LiH³⁺ at a bond length of 1.5: bounding the mean of (2z² − x² − y²)/2 from both sides by a moment bootstrap

An electron moves around two fixed nuclei on the z axis: A, of charge 3, at z = −0.75, and B, of charge 1, at z = 0.75. Its distances are a from A and b from B. E is the ground-state energy. In atomic units, without the constant Coulomb energy between A and B,
  H = −∇²/2 + V, with V = −3/a − 1/b.
Take it as known from a trial state that E ≤ −5.17336. The trial state's other means are not bounds, however. The task is to bound the mean of (2z² − x² − y²)/2 in the exact state, without a basis set.

Use the prolate spheroidal coordinates λ = 2(a + b)/3 and μ = 2(a − b)/3, and let p = λ² − μ², so that λ ≥ 1, −1 ≤ μ ≤ 1 and V = 8μ/(3p) − 16λ/(3p). The lowest state is unique and has no nodes, so it is a function of λ and μ. With Δ = ∇²,
  |∇λ|² = 16(λ² − 1)/(9p), |∇μ|² = 16(1 − μ²)/(9p), ∇λ·∇μ = 0, Δλ = 32λ/(9p), Δμ = −32μ/(9p).
The quantity to bound is the mean of O = 9/32 − 9λ²/32 − 9μ²/32 + 27λ²μ²/32. In the trial state, which comes from a large variational calculation, this mean is about 0.53 (computed).

Let ψ be the lowest state, ⟨X⟩ the mean of X with weight |ψ|², and g = ∇ ln ψ. For any function f, ⟨f(H − E)⟩ = 0, which after integrating by parts reads
  ⟨f|g|²/2 + f(V − E) − Δf/4⟩ = 0.
For any vector field Y, integrating by parts gives
  ⟨Y·g + div Y/2⟩ = 0,
where div(h∇v) = ∇h·∇v + hΔv. Here Y and ∇f must stay bounded near the charges, have no jumps, and grow at most like a power, so that no boundary term is left. The bootstrap keeps a few of these identities, forgets that they come from a wave function, and allows any probability distribution of the configuration and of g that satisfies them. The bound is the most extreme mean of any allowed distribution. An identity that this distribution already satisfies can't improve it alone. One that it violates may not either, if other distributions tie with it. To prove a bound, add the identities with multipliers, so that f and Y become sums. Completing the square in g gives
  ⟨f(V − E) − Δf/4 + div Y/2 − |Y|²/(2f)⟩ ≤ 0, provided that f ≥ 0.
As f ≥ 0, this stays true with E raised to −5.17336. Call the function in these brackets U. Then if O + U ≥ C everywhere, ⟨O⟩ ≥ C, and if O − U ≤ C everywhere, ⟨O⟩ ≤ C. “Proved” means that this was verified rigorously for all configurations by Bernstein subdivision. Proved bounds are rounded outwards. Limits are for ε → 0⁺, and a vanishing probability can still add to a mean that is large there. The distributions are rounded, so they meet even the kept identities only to within about 3% of their terms.

Each round scans a list of 26 simple identities for single additions, taking each f with its matching Y. It also looks for groups, by adding all the identities up to some degree and, if they gain, dropping the least useful in turn. It sets aside additions that gain too little, are numerically doubtful, or would bring more than 6 new identities or 14 in all. Of the rest it keeps the one with the largest estimate of ln(old gap/new gap)/(n + 1), even if another has a better bound. Here n is the number of identities added, and the gap is to the trial state's mean of O. Any other additions shown are picked afterwards, and only if their bounds are worse and don't nearly tie. The tests on the distributions also come afterwards, and play no part in the choice.

First the lower bound. Start with (1) and (2):
  (1) f = 1: ⟨|g|²⟩/2 + 8⟨μ/p⟩/3 − 16⟨λ/p⟩/3 − E = 0.
  (2) Y = ∇λ: ⟨∇λ·g⟩ + 16⟨λ/p⟩/9 = 0.
No bound is found with these alone, so the search first adds (3) and (4):
  (3) f = λ³: ⟨λ³|g|²⟩/2 + 8⟨λ/p⟩/3 − 16⟨λ³/p⟩/3 − 16⟨λ⁴/p⟩/3 + 8⟨λ³μ/p⟩/3 − E⟨λ³⟩ = 0.
  (4) Y = λ³∇λ: ⟨λ³∇λ·g⟩ + 40⟨λ⁴/p⟩/9 − 8⟨λ²/p⟩/3 = 0.
With f = 0.04λ³ − 0.03 and Y = (0.07 + 0.06λ³)∇λ, ⟨O⟩ ≥ −0.28 is proved.
The allowed distribution with the smallest ⟨O⟩ is about this one (computed), which no wave function has:
  probability 0.75 at λ = 1.74, μ = 0 (in the midplane), with g = −2.14∇λ
  probability 0.25 at λ = 1.044, μ = −1 (on the axis, 0.033 from A), with g = −8.91∇λ

Round 1. Some of the candidate identities, tested on this distribution with E = −5.17336:
  (5) Y = ∇μ: ⟨∇μ·g⟩ − 16⟨μ/p⟩/9 = 0.
    Here the left side is 0 + 4.94 ≈ 4.94.
  (6) Y = μ∇μ: ⟨μ∇μ·g⟩ + 8⟨1/p⟩/9 − 8⟨μ²/p⟩/3 = 0.
    Here the left side is 0 + 2.69 − 7.41 ≈ −4.72.
  (7) f = μ: ⟨μ|g|²⟩/2 + 8⟨μ/p⟩/9 − 16⟨λμ/p⟩/3 + 8⟨μ²/p⟩/3 − E⟨μ⟩ = 0.
    Here the left side is −17.6 − 2.5 + 15.5 + 7.4 − 1.3 ≈ 1.5.
  (8) Y = μ∇λ: ⟨μ∇λ·g⟩ + 16⟨λμ/p⟩/9 = 0.
    Here the left side is 3.96 − 5.16 ≈ −1.20.
Adding identities to those kept so far would give (computed):
  (5) and (6): ⟨O⟩ ≥ 0.18
  (5): ⟨O⟩ ≥ −0.15
  (7) and (8): ⟨O⟩ ≥ −0.24
  (6): ⟨O⟩ ≥ 0.03
Keep (5) and (6). With f = 0.5 + 0.071λ³ and Y = (1.3 + 0.17λ³)∇λ + (0.9 − 0.4μ)∇μ, ⟨O⟩ ≥ 0.17 is proved.
The allowed distribution with the smallest ⟨O⟩ is about this one (computed), which no wave function has:
  probability 0.608 at λ = 1.157, μ = −0.75 (0.31 from A), with g = −2.56∇λ − 1.97∇μ
  probability 0.29 at λ = 1.69, μ = −0.2 (1.1 from A), with g = −2.52∇λ − 1.16∇μ
  probability 0.1 at λ = 1.2, μ = −1 (on the axis, 0.15 from A), with g = −2.56∇λ − 2.09∇μ
  probability 0.002 at λ = 1.02, μ = 1 (on the axis, 0.015 from B), with g = −2.57∇λ − 0.869∇μ
  probability 0.22ε³ at λ = 1/ε + 1, μ = 1 (far away, on the axis, on the side of B), with g = −2.39∇λ

Round 2. Some of the candidate identities, tested on this distribution with E = −5.17336:
  (7) as above.
    Here the left side is −2.86 − 0.70 + 5.00 + 1.92 − 3.17 ≈ 0.19.
  (8) as above.
    Here the left side is 1.52 − 1.67 ≈ −0.15.
  (9) Y = λμ²∇λ: ⟨λμ²∇λ·g⟩ + 8⟨λ²μ²/p⟩/3 − 8⟨μ²/p⟩/9 = 0.
    Here the left side is −1.40 + 2.61 − 0.64 ≈ 0.57.
  (10) f = λ: ⟨λ|g|²⟩/2 − 8⟨λ/p⟩/9 − 16⟨λ²/p⟩/3 + 8⟨λμ/p⟩/3 − E⟨λ⟩ = 0.
    Here the left side is 5.89 − 1.25 − 9.18 − 2.50 + 6.81 ≈ −0.23.
  (11) Y = λ∇λ: ⟨λ∇λ·g⟩ + 8⟨λ²/p⟩/3 − 8⟨1/p⟩/9 = 0.
    Here the left side is −3.40 + 4.59 − 1.03 ≈ 0.16.
  (12) Y = λ∇μ: ⟨λ∇μ·g⟩ − 16⟨λμ/p⟩/9 = 0.
    Here the left side is −1.73 + 1.67 ≈ −0.06.
Adding identities to those kept so far would give (computed):
  (7) and (8): ⟨O⟩ ≥ 0.20
  (9): ⟨O⟩ ≥ 0.31
  (10) and (11): ⟨O⟩ ≥ 0.23
  (8): ⟨O⟩ ≥ 0.19
  (12): ⟨O⟩ ≥ 0.19
Keep (9). With f = 0.88 + 0.025λ³ and Y = (1.92 + 0.04λ³ + 0.36λμ²)∇λ + (1.4 − 0.5μ)∇μ, ⟨O⟩ ≥ 0.3 is proved.
The allowed distribution with the smallest ⟨O⟩ is about this one (computed), which no wave function has:
  probability 0.491 at λ = 1.073, μ = −0.69 (0.29 from A), with g = −2.36∇λ − 1.92∇μ
  probability 0.3 at λ = 1.38, μ = −1 (on the axis, 0.29 from A), with g = −2.67∇λ − 2.01∇μ
  probability 0.19 at λ = 2.06, μ = −0.1 (1.5 from A), with g = −2.07∇λ − 1.32∇μ
  probability 0.019 at λ = 1.18, μ = 1 (on the axis, 0.14 from B), with g = −2.62∇λ − 0.977∇μ

Round 3. Some of the candidate identities, tested on this distribution with E = −5.17336:
  (13) f = μ²: ⟨μ²|g|²⟩/2 − 8⟨1/p⟩/9 + 8⟨μ²/p⟩/3 − 16⟨λμ²/p⟩/3 + 8⟨μ³/p⟩/3 − E⟨μ²⟩ = 0.
    Here the left side is 2.88 − 1.02 + 1.94 − 4.73 − 1.39 + 2.87 ≈ 0.55.
  (14) f = λμ²: ⟨λμ²|g|²⟩/2 − 8⟨λ/p⟩/9 + 16⟨λμ²/p⟩/9 − 16⟨λ²μ²/p⟩/3 + 8⟨λμ³/p⟩/3 − E⟨λμ²⟩ = 0.
    Here the left side is 3.69 − 1.23 + 1.58 − 5.86 − 1.75 + 3.58 ≈ 0.01.
  (15) Y = λμ²∇μ: ⟨λμ²∇μ·g⟩ + 16⟨λμ/p⟩/9 − 32⟨λμ³/p⟩/9 = 0.
    Here the left side is −0.67 − 1.69 + 2.34 ≈ −0.02.
  (12) as above.
    Here the left side is −1.61 + 1.69 ≈ 0.08.
  (8) as above.
    Here the left side is 1.71 − 1.69 ≈ 0.02.
  (10) as above.
    Here the left side is 5.97 − 1.23 − 9.21 − 2.53 + 7.01 ≈ 0.01.
  (11) as above.
    Here the left side is −3.67 + 4.60 − 1.02 ≈ −0.09.
Adding identities to those kept so far would give (computed):
  (13), (14) and (15): ⟨O⟩ ≥ 0.463
  (12): ⟨O⟩ ≥ 0.326
  (8): no gain (meaning under about 1% of what is left to gain)
  (10) and (11): ⟨O⟩ ≥ 0.349
Keep (13), (14) and (15). Leaving one of them out would give, for example (computed):
  (13) and (14) alone: ⟨O⟩ ≥ 0.371
  (13) and (15) alone: ⟨O⟩ ≥ 0.349
With f = 1.3493 + 0.38μ² + 0.0513λ³ − 0.7λμ² and Y = (3.172 + 0.118λ³ − λμ²)∇λ + (2.52 − μ − 0.9λμ²)∇μ, ⟨O⟩ ≥ 0.46 is proved.
The allowed distribution with the smallest ⟨O⟩ is about this one (computed), which no wave function has:
  probability 0.61 at λ = 1.156, μ = −0.71 (0.33 from A), with g = −2.29∇λ − 2.23∇μ
  probability 0.23 at λ = 1.63, μ = −1 (on the axis, 0.47 from A), with g = −2.53∇λ − 2.53∇μ
  probability 0.16 at λ = 1.83, μ = 0.2 (1.2 from B), with g = −2.35∇λ − 1.38∇μ
  probability 0.49ε at λ = 1, μ = ε − 1 (at A), with g = −2.12∇λ − 2.42∇μ
  probability 0.031ε at λ = 1 + ε, μ = 1 (at B), with g = −2.12∇λ − 0.57∇μ

Round 4. Some of the candidate identities, tested on this distribution with E = −5.17336:
  (16) Y = λ²μ∇μ: ⟨λ²μ∇μ·g⟩ + 8⟨λ²/p⟩/9 − 8⟨λ²μ²/p⟩/3 = 0.
    Here the left side is 1.29 + 1.57 − 3.01 ≈ −0.15.
  (8) as above.
    Here the left side is 1.65 − 1.85 ≈ −0.20.
Adding identities to those kept so far would give (computed):
  (16): ⟨O⟩ ≥ 0.479
  (8): ⟨O⟩ ≥ 0.476
Keep (16). With f = 1.4699 + 0.27μ² + 0.0374λ³ − 0.73λμ² and Y = (3.28 + 0.084λ³ − 1.11λμ²)∇λ + (2.76 − 0.85μ − 0.2λ²μ − 1.2λμ²)∇μ, ⟨O⟩ ≥ 0.478 is proved.

Now the upper bound. Start with (1) and (2).
No bound is found with these alone, so the search first adds (3) and (4).
With f = 0.06λ³ − 0.05 and Y = (0.1 + 0.07λ³)∇λ, ⟨O⟩ ≤ 2.07 is proved.
The allowed distribution with the largest ⟨O⟩ is about this one (computed), which no wave function has:
  probability 0.84 at λ = 2.03, μ = −1 (on the axis, 0.77 from A), with g = −1.52∇λ
  probability 0.16 at λ = 1.033, μ = −1 (on the axis, 0.025 from A), with g = −11∇λ

Round 1. Some of the candidate identities, tested on this distribution with E = −5.17336:
  (17) Y = λμ∇μ: ⟨λμ∇μ·g⟩ + 8⟨λ/p⟩/9 − 8⟨λμ²/p⟩/3 = 0.
    Here the left side is 0 + 2.68 − 8.03 ≈ −5.35.
  (5) as above.
    Here the left side is 0 + 4.72 ≈ 4.72.
  (11) as above.
    Here the left side is −7.84 + 9.74 − 2.36 ≈ −0.46.
Adding identities to those kept so far would give (computed):
  (17): ⟨O⟩ ≤ 1.18
  (5): ⟨O⟩ ≤ 1.97
  (11): ⟨O⟩ ≤ 1.91
Keep (17). With f = 0.2 + 0.064λ³ and Y = (0.6 + 0.08λ³)∇λ − 0.8λμ∇μ, ⟨O⟩ ≤ 1.18 is proved.
The allowed distribution with the largest ⟨O⟩ is about this one (computed), which no wave function has:
  probability 0.6 at λ = 1.13, μ = −0.8 (0.25 from A), with g = −2.45∇λ − 2.47∇μ
  probability 0.4 at λ = 2.02, μ = −1 (on the axis, 0.77 from A), with g = −1.73∇λ − 2.22∇μ

Round 2. Some of the candidate identities, tested on this distribution with E = −5.17336:
  (13) as above.
    Here the left side is 3.13 − 0.95 + 1.95 − 5.03 − 1.63 + 4.06 ≈ 1.53.
  (18) Y = μ²∇λ: ⟨μ²∇λ·g⟩ + 16⟨λμ²/p⟩/9 = 0.
    Here the left side is −1.96 + 1.68 ≈ −0.28.
  (7) as above.
    Here the left side is −3.65 − 0.79 + 5.94 + 1.95 − 4.55 ≈ −1.10.
  (8) as above.
    Here the left side is 2.14 − 1.98 ≈ 0.16.
  (12) as above.
    Here the left side is −1.68 + 1.98 ≈ 0.30.
  (5) as above.
    Here the left side is −1.49 + 1.57 ≈ 0.08.
Adding identities to those kept so far would give (computed):
  (13) and (18): ⟨O⟩ ≤ 0.86
  (7) and (8): ⟨O⟩ ≤ 1.07
  (12): ⟨O⟩ ≤ 0.99
  (18): ⟨O⟩ ≤ 1.03
  (5): ⟨O⟩ ≤ 1.07
Keep (13) and (18). With f = 0.038 + 0.28μ² + 0.076λ³ and Y = (0.47 + 0.2μ² + 0.14λ³)∇λ − 0.8λμ∇μ, ⟨O⟩ ≤ 0.88 is proved.
The allowed distribution with the largest ⟨O⟩ is about this one (computed), which no wave function has:
  probability 0.69 at λ = 1.195, μ = −0.66 (0.40 from A), with g = −2.75∇λ − 2.18∇μ
  probability 0.31 at λ = 1.97, μ = −1 (on the axis, 0.73 from A), with g = −1.94∇λ − 1.75∇μ
  probability 0.73ε at λ = 1, μ = ε − 1 (at A), with g = −2.06∇λ − 2.03∇μ

Round 3. Some of the candidate identities, tested on this distribution with E = −5.17336:
  (10) as above.
    Here the left side is 6.41 − 1.25 − 9.47 − 3.00 + 7.43 ≈ 0.12.
  (11) as above.
    Here the left side is −3.84 + 4.73 − 1.04 ≈ −0.15.
  (19) Y = λ²∇μ: ⟨λ²∇μ·g⟩ − 16⟨λ²μ/p⟩/9 = 0.
    Here the left side is −2.17 + 2.56 ≈ 0.39.
  (7) as above.
    Here the left side is −3.45 − 0.83 + 6.00 + 2.07 − 3.96 ≈ −0.17.
  (8) as above.
    Here the left side is 2.03 − 2.00 ≈ 0.03.
Adding identities to those kept so far would give (computed):
  (10) and (11): ⟨O⟩ ≤ 0.83
  (19): ⟨O⟩ ≤ 0.79
  (7) and (8): ⟨O⟩ ≤ 0.85
Keep (19). With f = 0.153 + 0.2μ² + 0.09λ³ and Y = (0.51 + 0.4μ² + 0.17λ³)∇λ + (0.4λ² − 0.45λμ)∇μ, ⟨O⟩ ≤ 0.8 is proved.
The allowed distribution with the largest ⟨O⟩ is about this one (computed), which no wave function has:
  probability 0.707 at λ = 1.221, μ = −0.66 (0.42 from A), with g = −2.46∇λ − 2.37∇μ
  probability 0.26 at λ = 1.88, μ = −1 (on the axis, 0.66 from A), with g = −2.14∇λ − 2.38∇μ
  probability 0.033 at λ = 1.9, μ = 1 (on the axis, 0.68 from B), with g = −2.14∇λ − 0.61∇μ
  probability 0.81ε at λ = 1, μ = ε − 1 (at A), with g = −2.44∇λ − 1.92∇μ

Round 4. Some of the candidate identities, tested on this distribution with E = −5.17336:
  (5) as above.
    Here the left side is −1.59 + 1.67 ≈ 0.08.
  (8) as above.
    Here the left side is 1.81 − 1.98 ≈ −0.17.
  (6) as above.
    Here the left side is 1.05 + 1.06 − 2.17 ≈ −0.06.
  (12) as above.
    Here the left side is −1.95 + 1.98 ≈ 0.03.
  (7) as above.
    Here the left side is −3.34 − 0.83 + 5.94 + 2.17 − 3.59 ≈ 0.35.
Adding identities to those kept so far would give (computed):
  (5): ⟨O⟩ ≤ 0.778
  (7) and (8): ⟨O⟩ ≤ 0.756
  (5), (6), (8) and (12): ⟨O⟩ ≤ 0.643
  (6): ⟨O⟩ ≤ 0.776
Keep (5), (6), (8) and (12). Leaving one of them out would give, for example (computed):
  (5), (6) and (8) alone: ⟨O⟩ ≤ 0.699
  (5), (8) and (12) alone: ⟨O⟩ ≤ 0.674
With f = 0.14 + 0.22μ² + 0.0626λ³ and Y = (0.362 − 0.44μ + 0.002μ² + 0.13λ³)∇λ + (1.2 − 2.7λ − 1.2μ + 1.7λ² + 0.54λμ)∇μ, ⟨O⟩ ≤ 0.647 is proved.

Together, 0.478 ≤ ⟨O⟩ ≤ 0.647.